Cutting a benzenoid C₃₂H₁₈ dication of eight rings into fragments: lower bounds in the Hubbard model

The neutral parent is C₃₂H₁₈, with the SMILES c1ccc2c(c1)c1ccccc1c1c3cccc4c5ccccc5c5cccc(c21)c5c43. Its 32 carbons, numbered in that order, have one π orbital each, and the 39 bonds are 1–2–3–4–5–6, 7–8–…–30, 31–32, 1–6, 4–30, 5–7, 7–12, 13–30, 14–32, 18–32, 19–24, 25–31 and 29–31. The Hamiltonian is H = −t Σ hᵢⱼ + U Σ nᵢ↑nᵢ↓, where hᵢⱼ = Σσ (c†ᵢσ cⱼσ + h.c.) hops along a bond. Here t = 1 and U = 3, so energies are in units of t.

We bound E₀, the lowest energy of this finite lattice model with 30 π electrons, using interacting pieces of at most six atoms.

Bounds are rounded outwards (lower ones down, upper ones up), unless marked “about”. Gaps and percentages come from the printed numbers.

From above, the best determinant found, which breaks spin symmetry with |n↑ − n↓| up to 0.57, gives −24.105 and a matrix-product state of bond dimension 300 gives E₀ ≤ −27.828, with a hopping energy of −40.4. For a lower bound, put xᵢ = nᵢ − 1 and qᵢ = xᵢ²/2. Since Σxᵢ = −2, the on-site terms equal 3Σqᵢ − 3, and any multiple μ(Σxᵢ + 2) can be subtracted. If H is cut into pieces, E₀ is at least the sum of their lowest eigenvalues, each taken over all electron numbers N and spins S (Anderson's bound).

Start with the stars (an atom and its neighbours). Each term is shared equally among those of the 32 pieces that contain it. Here μ = −0.6, which leaves a constant of −1.8. Like pieces share a row.

piece | how many | N, S | energy ≥
−0.5(h₁₂ + h₂₃) + q₁ + q₂ + q₃ + 0.2(x₁ + x₂ + x₃) | 8 | 3, 1/2 | −0.911
−0.5(h₁₆ + h₅₆) + q₁ + q₆ + 0.75q₅ + 0.2(x₁ + x₆) + 0.15x₅ | 10 | 3, 1/2 | −0.940
−0.5(h₃₄ + h₄₅ + h₄,₃₀) + q₃ + 0.75(q₄ + q₅ + q₃₀) + 0.2x₃ + 0.15(x₄ + x₅ + x₃₀) | 10 | 4, 1 | −1.267
−0.5(h₄,₃₀ + h₁₃,₃₀ + h₂₉,₃₀) + 0.75(q₄ + q₁₃ + q₂₉ + q₃₀) + 0.15(x₄ + x₁₃ + x₂₉ + x₃₀) | 4 | 4, 1 | −1.291

So E₀ ≥ −1.8 − 8×0.911 − 10×0.940 − 10×1.267 − 4×1.291 = −36.322. The pieces' ground states disagree: ⟨h₃₄⟩ is 1.04 in {3, 4, 5, 30} but 1.37 in {2, 3, 4} (the symmetry-averaged trial state has 1.01), and ⟨q₁₃⟩ is 0.101 in {4, 13, 29, 30} but 0.205 in {12, 13, 14, 30} (the trial state has 0.185). Moving a little of a term to the piece where it contributes the higher energy raises the sum.

The next table tunes the shares, then adds a free-electron piece that spans the whole graph (its minimum is −Σ|one-electron levels|), and then lets overlapping pieces trade terms Sᵢ·Sⱼ, xᵢxⱼ and longer hops that cancel in the sum. Each entry has its own tuned μ.

pieces | how many | atoms in each | equal | tuned | free piece | trades | gap/hopping energy | seconds
bonds | 39 | 2 | −56.35 | −56.15 | −40.30 | −40.30 | 31% | 5.1
stars | 32 | 3–4 | −35.92 | −33.57 | −33.53 | −32.88 | 13% | 9.9
connected triples | 60 | 3 | −40.20 | −38.68 | −35.75 | −34.92 | 18% | 15
hexagons | 8 | 6 | −34.57 | −34.47 | −32.56 | −32.22 | 11% | 27
connected sets of four | 111 | 4 | −40.26 | −32.80 | −32.76 | −31.84 | 9.9% | 140
bonds with all their neighbours | 39 | 4–6 | −35.78 | −32.31 | −32.27 | −30.71 | 7.1% | 150

For the bonds with all their neighbours, the three steps remove 44%, 1% and 20% of the equal shares' gap. The connected sets of four end above the hexagons, although the latter have up to six atoms. Without the free piece, the tuned bonds do worse than simply dropping U, which gives about −44.77.

Here is a whole certificate on the hexagons, with the shares from the column “tuned” rounded. Here μ = −1.1, which leaves a constant of −0.8. Copies are images under the twofold symmetry of H. A piece's slack is its mean in the symmetry-averaged trial state less its bound.

piece | copies | N, S | energy ≥ | slack
−(h₁₂ + h₁₆ + h₂₃ + h₃₄ + h₅₆) − 0.4h₄₅ + 3(q₁ + q₂ + q₃ + q₆) + 1.3(q₄ + q₅) + 1.1(x₁ + x₂ + x₃ + x₆) + 0.6(x₄ + x₅) | 2 | 5, 1/2 | −4.436 | 0.401
−0.6(h₄₅ + h₇,₁₂ + h₁₃,₃₀) − (h₄,₃₀ + h₅₇ + h₁₂,₁₃) + 1.7(q₄ + q₅ + q₇ + q₁₂) + 1.5(q₁₃ + q₃₀) + 0.5(x₄ + x₅ + x₇ + x₁₂ + x₁₃ + x₃₀) | 1 | 6, 0 | −4.605 | 1.805
−(h₁₃,₁₄ + h₂₉,₃₀) − 0.4h₁₃,₃₀ − 0.6(h₁₄,₃₂ + h₂₉,₃₁) − 0.5h₃₁,₃₂ + 1.5(q₁₃ + q₃₀) + 1.7(q₁₄ + q₂₉) + 1.1(q₃₁ + q₃₂) + 0.6(x₁₃ + x₁₄ + x₂₉ + x₃₀) + 0.5(x₃₁ + x₃₂) | 1 | 6, 0 | −3.872 | 1.257
−(h₁₄,₁₅ + h₁₅,₁₆ + h₁₆,₁₇ + h₁₇,₁₈) − 0.4(h₁₄,₃₂ + h₁₈,₃₂) + 1.3(q₁₄ + q₁₈) + 3(q₁₅ + q₁₆ + q₁₇) + 0.7q₃₂ + 0.5(x₁₄ + x₁₈) + 1.1(x₁₅ + x₁₆ + x₁₇) + 0.2x₃₂ | 2 | 6, 0 | −4.033 | 0.537
−(h₁₈,₁₉ + h₂₄,₂₅) − 0.6(h₁₈,₃₂ + h₂₅,₃₁) − 0.5(h₁₉,₂₄ + h₃₁,₃₂) + 1.7(q₁₈ + q₁₉ + q₂₄ + q₂₅) + 1.2(q₃₁ + q₃₂) + 0.6(x₁₈ + x₂₅) + 0.5(x₁₉ + x₂₄) + 0.4(x₃₁ + x₃₂) | 1 | 6, 0 | −3.841 | 1.375
−(h₁₉,₂₀ + h₂₀,₂₁ + h₂₁,₂₂ + h₂₂,₂₃ + h₂₃,₂₄) − 0.5h₁₉,₂₄ + 1.3(q₁₉ + q₂₄) + 3(q₂₀ + q₂₁ + q₂₂ + q₂₃) + 0.6(x₁₉ + x₂₄) + 1.1(x₂₀ + x₂₁ + x₂₂ + x₂₃) | 1 | 6, 0 | −4.485 | 0.401

So E₀ ≥ −0.8 − 2×4.436 − 4.605 − 3.872 − 2×4.033 − 3.841 − 4.485 = −34.541. The slacks of all copies add up to 6.714, which is this certificate's gap up to rounding, and 27% of that lies in the piece on {4, 5, 7, 12, 13, 30}. The best entry in the table of all the cuts gives −30.71 ≤ E₀ ≤ −27.828.